Two-electron density-matrix bounds for oxirene (C₂H₂O), (12e, 11o)

The model geometry is planar C2v, with these bond lengths in Å: C1–C2 1.27; each C–O 1.48; C1–H1, C2–H2 1.08. Angle: H1–C1–C2 162°. H is the Coulomb Hamiltonian of 12 electrons in the 11 natural orbitals of a ¹A₁ CASSCF/cc-pVDZ solution, with 5 inner orbitals (4 a₁, 1 b₂) kept full. This finite model is defined by its integrals in double precision, and its lower bounds say nothing about the continuum.

Orbitals (C2v labels; main atomic weights):
1 (b₁): O 2pπ
2 (a₁): σ(C–H); H 1s 43%, C 2p 31%
3 (b₂): σ(C–H); H 1s 38%, C 2p 34%
4 (b₂): σ(C–O); O 2p 70%, C 2p 24%
5 (a₁): σ(C–O); O 2p 55%, C 2p 42%
6 (b₁): π(C1–C2); C 2p 97%
7 (a₂): π*(C1–C2); C 2p 100%
8 (b₂): σ*(C–C, C–O); C 2p 50%, O 2p 28%
9 (a₁): σ*(C–O); C 2p 37%, O 2p 36%
10 (a₁): σ*(C–H); H 1s 55%, C 2p 22%
11 (b₂): σ*(C–H); H 1s 53%, C 2p 31%

The determinant Φ with occupations |22222200000⟩ lies at −151.5907 hartree. E is H's lowest singlet eigenvalue, in millihartree (mEh) from there, and −E will be called the correlation energy. How closely does each positivity condition bound E, and what does it forbid?

Energy bounds are rounded outwards (lower ones down, upper ones up). The gaps and percentages that follow come from the printed numbers, and are rounded down where marked ≥.

⟨H⟩ is linear in the one- and two-electron density matrices (the moments), so its minimum under conditions that every state obeys is a lower bound, here certified in interval arithmetic. The minimizing moments are called the optimum. With annihilators a, occupations n = a†a and their total N, ⟨B†B⟩ ≥ 0 for any linear combination B of monomials aa (D), a†a† (Q) or a†a (G). For aaa (T1) or a†aa (T2), the three-electron terms cancel in ⟨B†B + BB†⟩ ≥ 0. The moments are spin-invariant, and obey the sum rules ⟨X(N − 12)⟩ = ⟨XS_z⟩ = 0 for X = 1 or a†a. So the 12 electrons form 21 singlet and 45 triplet pairs, and the 10 holes 15 and 30. The 1,069 distinct moments fill blocks of these sizes.
operators | A₁ | A₂ | B₁ | B₂
D, Q, spin 0 | 24 | 12 | 12 | 18
D, Q, spin 1 | 13 | 12 | 12 | 18
G, spin 0 | 37 | 24 | 24 | 36
G, spin 1 | 37 | 24 | 24 | 36
T1, spin 1/2 | 120 | 100 | 100 | 120
T1, spin 3/2 | 40 | 45 | 40 | 40
T2, spin 1/2 | 364 | 301 | 302 | 364
T2, spin 3/2 | 160 | 145 | 140 | 160

H couples Φ by V = 144 mEh to a function with occupations |22222020000⟩ that lies Δ = 604 above it, so those two alone reach about Δ/2 − √(V² + Δ²/4) = −33. Full CI (15,472 ¹A₁ functions) gives a state Ψ with the leading weights |22222200000⟩ 0.891, |22222020000⟩ 0.037, |22211201100⟩ 0.015, |22202202000⟩ 0.0092, |22220200200⟩ 0.0076, |21122200011⟩ 0.0057 and occupations 1.998, 1.980, 1.980, 1.955, 1.955, 1.906, 0.096, 0.050, 0.044, 0.020, 0.018. Ψ proves E ≤ −155.793 and is numerically exact, so a lower bound's gap to that is its own slack. Among cheaper upper bounds, CISD (142 functions) gives −143.9, CISDT (894 functions) gives −145.1 and CISDTQ (3,472 functions) gives −155.37.

In the ladder, Pauli caps each spin orbital at one electron. An eigenvalue is the least value of a condition's mean square over B with coefficients of norm 1, and the last column has those below −10⁻⁵ of the next two conditions, at each optimum.
conditions | E ≥ | gap | gap over −E | seconds | eigenvalues
D | −10040 | 9884.207 | 6344% | 1.1 | Q −3.9, G −24
D+Pauli | −8232 | 8076.207 | 5184% | 1.1 | Q −1.0, G −9.8
DQ | −2071 | 1915.207 | 1229% | 1.3 | G −3.1, T1 −0.46
DG | −197.6 | 41.807 | 27% | 1.3 | Q −0.065, T1 −0.063
DQG | −183.4 | 27.607 | 18% | 1.5 | T1 −0.012, T2 −0.018
DQG+T1 | −166.48 | 10.687 | 6.9% | 4.2 | T2 −0.0046
DQG+T2 | −157.104 | 1.311 | 0.84% | 34 | –
DQG+T1+T2 | −157.104 | 1.311 | 0.84% | 36 | –

D alone lets orbital 3 [σ(C–H)] hold 4.71 electrons, and Pauli closes 18% of the D gap.

The D+Pauli optimum violates Q, for example on orbital 2 [σ(C–H)]. For B = a†₂↑a†₂↓, B†B = (1−n₂↑)(1−n₂↓) = 1 − n₂↑ − n₂↓ + n₂↑n₂↓ has the mean 0.004 in Ψ, but −0.978 in that optimum. In all, Q closes 76% of the D+Pauli gap. Imposing this inequality alone gives E ≥ −7965, or 4.3% of the gain from Q.

The DQ optimum violates G, for example on orbitals 2, 3 [σ(C–H)], 8 [σ*(C–C, C–O)] and 9 [σ*(C–O)]. Take B₁ = a†₂↑a₉↑ and B₂ = a†₃↓a₈↓.
rounded mean of | Ψ | DQ
B₁†B₁ = (1−n₂↑)n₉↑ = n₉↑ − n₂↑n₉↑ | 0.001 | −0.200
B₂†B₂ = (1−n₃↓)n₈↓ = n₈↓ − n₃↓n₈↓ | 0.001 | −0.232
B₁†B₂ = a†₉↑a₂↑a†₃↓a₈↓ = −a†₃↓a†₉↑a₈↓a₂↑ | 0.000 | 0.815
The last column's −0.232 for B₂ is already impossible, and the cross term makes it worse. For B = B₁ − B₂, ⟨B†B⟩ = −0.200 − 0.232 − 2×0.815 = −2.062, against 0.002 in Ψ. In all, G closes 99% of the DQ gap. Imposing this 2×2 block alone gives E ≥ −2069, or 0.1% of the gain from G. All of G on these 4 orbitals gives E ≥ −2062, or 0.5% of that gain.

The DG optimum violates Q, for example on orbital 1 [O 2pπ]. For B = a†₁↑a†₁↓, B†B = (1−n₁↑)(1−n₁↓) = 1 − n₁↑ − n₁↓ + n₁↑n₁↓ has the mean 0.001 in Ψ, but −0.011 in that optimum. In all, Q closes 34% of the DG gap. Imposing this inequality alone gives E ≥ −197.0, or 4.2% of the gain from Q.

The DQG optimum violates T1, for example on orbitals 4, 5 [σ(C–O)], 6 [π(C1–C2)], 7 [π*(C1–C2)] and 9 [σ*(C–O)]. Take B₁ = a₇↑a₅↑a₄↑ and B₂ = a₉↑a₆↑a₅↑ (braces are anticommutators).
rounded mean of | Ψ | DQG
{B₁†, B₁} = n₄↑n₅↑n₇↑ + (1−n₄↑)(1−n₅↑)(1−n₇↑) = 1 − n₄↑ − n₅↑ − n₇↑ + n₄↑n₅↑ + n₄↑n₇↑ + n₅↑n₇↑ | 0.0465 | 0.0484
{B₂†, B₂} = n₅↑n₆↑n₉↑ + (1−n₅↑)(1−n₆↑)(1−n₉↑) | 0.0053 | −0.0010
{B₁†, B₂} = −[n₅↑ + (1−n₅↑)]a†₄↑a†₇↑a₉↑a₆↑ = −a†₄↑a†₇↑a₉↑a₆↑ | 0.0079 | 0.0117
The last column's −0.0010 for B₂ is already impossible, and the cross term makes it worse. For B = B₁ − 3B₂, ⟨B†B + BB†⟩ = 0.0484 − 9×0.0010 − 6×0.0117 = −0.0308, against 0.0468 in Ψ. In all, T1 closes 61% of the DQG gap. Imposing this 2×2 block alone gains next to nothing. All of T1 on these 5 orbitals gains next to nothing.

The DQG optimum violates T2, for example on orbitals 4, 5 [σ(C–O)], 6 [π(C1–C2)], 7 [π*(C1–C2)] and 9 [σ*(C–O)]. Take B₁ = a†₆↓a₅↑a₄↓ and B₂ = a†₇↑a₉↑a₅↑.
rounded mean of | Ψ | DQG
{B₁†, B₁} = n₄↓n₅↑(1−n₆↓) + (1−n₄↓)(1−n₅↑)n₆↓ = n₆↓ + n₄↓n₅↑ − n₄↓n₆↓ − n₅↑n₆↓ | 0.050 | 0.048
{B₂†, B₂} = n₅↑(1−n₇↑)n₉↑ + (1−n₅↑)n₇↑(1−n₉↑) | 0.006 | 0.000
{B₁†, B₂} = −[n₅↑ + (1−n₅↑)]a†₄↓a†₇↑a₉↑a₆↓ = −a†₄↓a†₇↑a₉↑a₆↓ | 0.005 | 0.014
In the last column B₂ has a mean square of about zero, which by Cauchy–Schwarz leaves no room for such a cross term. For B = B₁ − 3B₂, ⟨B†B + BB†⟩ = 0.048 + 9×0.000 − 6×0.014 = −0.036, against 0.074 in Ψ. In all, T2 closes 95% of the DQG gap. Imposing this 2×2 block alone gains next to nothing. All of T2 on these 5 orbitals gives E ≥ −183.1, or 1.1% of the gain from T2.

The DQG+T1 optimum violates T2, for example on orbitals 1 [O 2pπ] and 6 [π(C1–C2)]. For B = a†₁↓a₆↑a₁↑, {B†, B} = n₁↑(1−n₁↓)n₆↑ + (1−n₁↑)n₁↓(1−n₆↑) = n₁↓ − n₁↑n₁↓ + n₁↑n₆↑ − n₁↓n₆↑ has the mean 0.0001 in Ψ, but −0.0006 in that optimum. In all, T2 closes 88% of the DQG+T1 gap. Imposing this inequality alone gains next to nothing. All of T2 on these 2 orbitals gains next to nothing.

The optima's moments, here and above, are uncertified. In this selection, n with no arrow counts both spins, and S is an orbital's spin.
rounded mean of | Ψ | DQG+T1+T2 | DQG+T1 | DQG | DQ
n₁ | 1.998 | 1.998 | 1.993 | 1.995 | 1.229
n₂ | 1.980 | 1.980 | 1.978 | 1.974 | 1.096
n₃ | 1.980 | 1.979 | 1.977 | 1.972 | 1.100
n₄ | 1.955 | 1.953 | 1.950 | 1.944 | 1.255
n₅ | 1.955 | 1.953 | 1.952 | 1.948 | 1.330
n₆ | 1.906 | 1.904 | 1.894 | 1.886 | 1.444
n₇ | 0.096 | 0.098 | 0.106 | 0.118 | 0.879
n₈ | 0.050 | 0.052 | 0.058 | 0.057 | 0.926
n₉ | 0.044 | 0.045 | 0.051 | 0.053 | 0.931
n₁₀ | 0.020 | 0.020 | 0.022 | 0.026 | 0.903
n₁₁ | 0.018 | 0.018 | 0.020 | 0.026 | 0.908
a†₇↑a†₇↓a₆↓a₆↑ | −0.193 | −0.194 | −0.196 | −0.198 | −0.152
a†₈↑a†₈↓a₄↓a₄↑ | −0.098 | −0.100 | −0.112 | −0.129 | −0.011
a†₉↑a†₉↓a₅↓a₅↑ | −0.090 | −0.091 | −0.099 | −0.114 | −0.024
S₄·S₈ | −0.009 | −0.009 | −0.009 | −0.007 | −0.036
S₅·S₉ | −0.009 | −0.009 | −0.009 | −0.007 | −0.010

So −157.104 ≤ E ≤ −155.793. CISD provably holds at least 143.9/183.4 ≥ 78.4% of the correlation energy by DQG, and 143.9/157.104 ≥ 91.5% by DQG+T1+T2.